The ground-state spin of Fe₈ as an 8-site fragment of the face-centred cubic lattice

All 8 sites are Fe³⁺ (s = 5/2). H = Σ J Sᵢ·Sⱼ over 15 bonds (model values, cm⁻¹):
J = 30 on 2–5, 2–6, 3–5, 3–6, 5–6, 5–8, 6–8
J = 10 on 1–2, 1–5, 2–3, 3–4, 4–6, 5–7, 6–7, 7–8
Without diagonalizing, which total spin from 0 to 20 has the least energy E(S)? M is the total Sᶻ.

Bounds are rounded outwards (lower ones down, upper ones up) unless marked “about”. Differences and the percentage come from the printed bounds.

Lieb–Mattis fails on the loop 1–2–5–1, with its 3 antiferromagnetic bonds. A best collinear state turns 5, 6 down and frustrates 1–2, 2–3, 3–4, 5–6, 7–8, for an energy −1812.5 + 2×437.5 = −937.5 and |M| = 10. Others tie with it at |M| = 0 and 5.

S(A) sums the spins on the sites A, and a ⊗ b → c gives the sizes of two spins and of their sum. In a coupled state Sᵢ acts as gᵢS(A) (projection theorem), with g = 1 at first. Joining A to B adds the energy K times the product S(A)·S(B), where K = Σ J gᵢgⱼ over the bonds between them:
  Align S(1,4) to 5: g = 1/2.
  Align S(2,3,8) to 15/2: g = 1/3, inner bonds 10×6.25 = 62.5.
  Align S(5,6) to 5: g = 1/2, inner bonds 30×6.25 = 187.5.
  S(2,3,8) with S(5,6), 15/2 ⊗ 5 → 5/2: product (8.75 − 63.75 − 30)/2 = −42.5, K = 6×30×(1/3)×(1/2) = 30, energy −1275; g scales by (63.75 − 42.5)/8.75 = 17/7 and −10/7.
  S(2,3,5,6,8) with S₇, 5/2 ⊗ 5/2 → 5: product (30 − 8.75 − 8.75)/2 = 6.25, K = 2×10×(−5/7) + 10×(17/21) = −130/21, energy −1625/42; g scales by 1/2 and 1/2.
  S(1,4) with S(2,3,5,6,7,8), 5 ⊗ 5 → 0: product (0 − 30 − 30)/2 = −30, K = 2×10×(17/42)×(1/2) + 2×10×(−5/14)×(1/2) = 10/21, energy −100/7.
So min E ≤ 62.5 + 187.5 − 1275 − 1625/42 − 100/7 = −45275/42, with S = 0. A matrix-product state certifies E(4) ≤ −1112. Any sector with a lower bound above that is out.

Split H − 120M into solvable pieces, whose minima add up to a lower bound. M′ is a piece's own M:
  10 S₁·S₂ − 50M′ is least at 5/2 ⊗ 5/2 → 4: 10×1.25 − 50×4 = −187.5; likewise S₃·S₄
  −10 S₂·S₃ is least at 5/2 ⊗ 5/2 → 5: 10×(−6.25) = −62.5
  10 S₅·S(1,8) − 35M′ is least at 5/2 ⊗ 5 → 5/2: 10×(−15) − 35×(5/2) = −237.5; likewise S₆·S(4,8)
  10 S(2,3,5,6)² − 35M′ is least at spin 1: 10×2 − 35×1 = −15
  5 S(5,6,7,8)² − 15M′ is least at spin 1: 5×2 − 15×1 = −5
  10 S(5,6)·S(2,3,8) − 35M′ is least at 5 ⊗ 15/2 → 5/2: 10×(−42.5) − 35×(5/2) = −512.5
Bonds in several pieces get their full J: 20 − 10 = 10 on 2–3; 20 + 10 = 30 on 2–5, 2–6, 5–6; 3×10 = 30 on 5–8 (and bonds equivalent by symmetry). The pieces' fields total 50 + 35 = 85 on 1, 4; 50 + 2×35 = 120 on 2, 3; 3×35 + 15 = 120 on 5, 6, 8; 15 on 7. The field missing on single spins costs at most 2×35×(5/2) + 105×(5/2) = 437.5. Subtract the squares' s(s+1) terms, 525. The sum is −2×187.5 − 62.5 − 2×237.5 − 15 − 5 − 512.5 − 437.5 − 525 = −2407.5, so at M = S, E(S) ≥ −2407.5 + 120S. That reaches −1112 at S ≈ 10.80, and excludes S ≥ 11.

A moment bound minimizes ⟨H⟩ requiring only ⟨O†O⟩ ≥ 0 for spin polynomials O of a given degree (at degree 3, scalars and vectors on connected sites), and that S² acts as S(S+1) in the moments used. Optimality adds two facts about a sector's lowest state: ⟨[H, Sᵢ·Sⱼ×Sₖ]⟩ = 0, and ⟨[O, [H, O]]⟩ ≥ 0 for O = Σ c Sᵢ·Sⱼ. Certified bounds on E(S) (costs are for S = 4), with a dash where one wasn't run:
S | multiplets | degree 1 (16 moments, <0.1 s) ≥ | degree 2 (230, <0.1 s) ≥ | + optimality (230, 0.2 s) ≥ | + degree 3 (1401, 3 s) ≥ | trial ≤
0 | 2666 | −1312.6 | −1095.3 | – | – | −1077.9
1 | 7700 | −1331.0 | −1104.7 | – | – | –
2 | 11,900 | −1341.2 | −1111.5 | – | – | –
3 | 14,875 | −1348.6 | −1115.9 | −1114.9 | −1111.5 | −1111.1
4 | 16,429 | −1353.4 | −1117.7 | −1116.5 | −1112.6 | −1112.0
5 | 16,576 | −1355.7 | −1116.7 | −1115.5 | −1111.5 | −1110.8
6 | 15,520 | −1355.6 | −1113.2 | −1112.1 | −1108.2 | –
7 | 13,600 | −1353.0 | −1107.2 | – | – | –
8 | 11,200 | −1348.0 | −1098.8 | – | – | –
9 | 8680 | −1340.4 | −1087.7 | – | – | –
10 | 6328 | −1330.3 | −1073.4 | – | – | –
The spins not listed are already excluded.

Degree 1 removes none; degree 2 removes S = 0, 1, 2 and 7 to 10; optimality removes none; degree 3 removes S = 3, 5 and 6. E(4) is enclosed to 0.6 cm⁻¹ (0.054% of 1112). So the ground state has S = 4, and not the collinear 0, 5 or 10. The lowest level of another spin lies between −1111.5 + 1112 = 0.5 and −1111.1 + 1112.6 = 1.5 cm⁻¹ higher. In H − hM, no higher spin crosses before h = −1111.5 + 1112 = 0.5 cm⁻¹, about 0.54 T at g = 2 (0.9337 cm⁻¹ per tesla).

Uncertified mean ⟨Sᶻᵢ⟩ at M = S = 4 in the last relaxation (trial state in brackets): −0.28 (−0.29) on {1,4}, 1.92 (1.93) on {2,3}, −1.81 (−1.81) on {5,6}, 2.36 (2.36) on {7}, 1.98 (1.98) on {8}.